Is there a complete gap above band 1 of a rectangular lattice with plane group p2mm?

An atom in the infinite continuum has H = −∇² + V with

V = −0.8 cos y − 1.5 cos x cos y.

The coordinates are the phases bᵢ·r of the cell's reciprocal basis, so ∇² = ∂x² + 0.75∂y², with energies in units of ħ²b₁²/2m. Reciprocal vectors G = (h, j) have integer entries, and |G|² = h² + 0.75j². Bound Δ = min E₂(k) − max E₁(k), over the whole Brillouin zone of the primitive cell.

Bounds are rounded outwards (lower ones down, upper ones up), and squared distances are rounded up. Percentages and bounds on Δ come from the printed numbers, unless marked “before rounding” or “by slope”.

Term by term, V ≥ v = −(0.8×1 + 1.5×1) = −2.3. Treated as separate oscillators (uncertified), the wells give Δ ≈ 1.2.

well at (in units of π) | per primitive cell | V | curvatures κ | quanta √(2κ) | lowest level
(0, 0) | 1 | −2.30 | 1.50, 1.73 | 1.73, 1.86 | −0.51
(1, 1) | 1 | −0.70 | 0.525, 1.50 | 1.02, 1.73 | 0.68

Symmetry and time reversal leave 1/4 of the zone, a quadrilateral with corners Γ = (0, 0), Y = (0, 1/2), X = (1/2, 0) and S = (1/2, 1/2), where |k|² ≤ 7/16. Plane waves up to a cutoff give upper bounds. On the rest H(k) ≥ d(G) = (|G| − |k|max)² − 2.3. If every d exceeds 0.5, subtracting Σ V|G⟩⟨G|V/(d − 0.5) over them (Schur) gives a lower matrix, whose levels below 0.5 are lower bounds at every k. Where a coarse search puts the edges, the two matrices give:

G² up to | waves | least d | E₁ at S | E₂ at X
3 | 11 | (√4 − 0.661)² − 2.3 ≈ −0.5 | ≤ −0.584, no lower bound | ≤ 0.197, no lower bound
6.75 | 23 | (√7 − 0.661)² − 2.3 ≈ 1.6 | [−0.765, −0.699] | [0.122, 0.137]
13 | 51 | (√15.75 − 0.661)² − 2.3 ≈ 8.6 | [−0.716238, −0.716146] | [0.132831, 0.132856]

With 51 waves, the symmetry points and corners show that Δ ≤ 0.133 + 0.717 = 0.85:

k | levels for V = 0 | E₁ | E₂
Γ | 0, 3/4 (×2) | [−0.750, −0.749] | [0.383, 0.384]
Y | 3/16 (×2) | [−0.744, −0.743] | [0.257, 0.258]
X | 1/4 (×2) | [−0.720, −0.719] | [0.132, 0.133]
S | 7/16 (×4) | [−0.717, −0.716] | [0.258, 0.260]

In between, use that H(k) − |k|² is affine in k. Cut the domain into six cells and freeze the lowest state of each centre. Its energy is at least E₁ and convex in k, so the corners prove E₁ ≤ −0.659:

corners | top Ritz value there
Γ, Y, (1/4, 1/4) | −0.699, −0.690, −0.710
Γ, (1/4, 0), (1/4, 1/4) | −0.723, −0.724, −0.706
(1/4, 0), X, (1/4, 1/4) | −0.722, −0.680, −0.705
(1/4, 1/4), Y, (1/4, 1/2) | −0.705, −0.716, −0.718
(1/4, 1/4), (1/4, 1/2), S | −0.703, −0.717, −0.677
(1/4, 1/4), X, S | −0.700, −0.664, −0.659

For E₂, cut the domain afresh, and in each cell add to the lower matrix a large multiple of the projector on the centre's lowest state. That has rank one, so the least eigenvalue μ is still at most E₂. For any point c, μ − |k − c|² is concave in k, so its least value at the corners bounds the whole cell. With rounded entries this gives E₂ ≥ 0.119:

corners | μ there | c | squared distance to c | least difference
Γ, Y, S | 0.376, 0.244, 0.154 | (0.34, 0.43) | 0.255, 0.120, 0.030 | 0.121
Γ, (1/4, 0), (1/4, 1/4) | 0.382, 0.227, 0.245 | (0.25, 0.08) | 0.068, 0.005, 0.022 | 0.222
(1/4, 0), (3/8, 0), (3/8, 1/8) | 0.225, 0.157, 0.166 | (0.38, 0.01) | 0.017, 0.001, 0.010 | 0.156
(1/4, 0), (3/8, 1/8), (1/4, 1/4) | 0.228, 0.163, 0.255 | (3/8, 1/8) | 0.028, 0, 0.028 | 0.163
(1/4, 1/4), X, S | 0.236, 0.126, 0.249 | (0.5, 0.09) | 0.082, 0.007, 0.127 | 0.119
(3/8, 0), X, (3/8, 1/8) | 0.157, 0.125, 0.167 | X | 0.016, 0, 0.028 | 0.125

Conversely, E₁ ≥ −0.716238 at S and E₂ ≤ 0.132856 at X, so Δ ≤ 0.849094. The slack is the distance to that, as a share of its size. Now bisect the worst cell repeatedly, each half keeping its parent's bound if that is better. Here the corner values and distances aren't rounded. For comparison, the last column uses only that √(E + 2.3) has slope at most 1 in k, with at least as many cells.

cells | max E₁ ≤ | min E₂ ≥ | Δ ≥ | slack | time | Δ ≥, by slope
2 + 2 | −0.579 | 0.100 | 0.679 | 20% | 10 ms | −1.138
6 + 6 | −0.659 | 0.120 | 0.779 | 8.3% | 41 ms | −0.396
24 + 24 | −0.7074 | 0.1328 | 0.8402 | 1.0% | 0.2 s | 0.281
100 + 24 | −0.71601 | 0.13280 | 0.84881 | 0.033% | 0.5 s | 0.614

So 0.84881 ≤ Δ ≤ 0.849094, and the gap is complete. Before rounding, the cutoff's uncertainty in the two levels behind the upper bound makes up 42% of this interval. Discarding the cells whose bounds rule them out puts the minimum within 0.021 of X, up to symmetry. The oscillator estimate is about 1.4 times the gap.

The same proof at other depths gives:

V scaled by | max E₁ | min E₂ | Δ
0.25 | [0.214, 0.215] | [0.242, 0.244] | [0.027, 0.030]
0.5 | [−0.061, −0.058] | [0.223, 0.224] | [0.281, 0.285]
0.75 | [−0.374, −0.370] | [0.187, 0.188] | [0.557, 0.562]
1 | [−0.716238, −0.71601] | [0.13280, 0.132856] | [0.84881, 0.849094]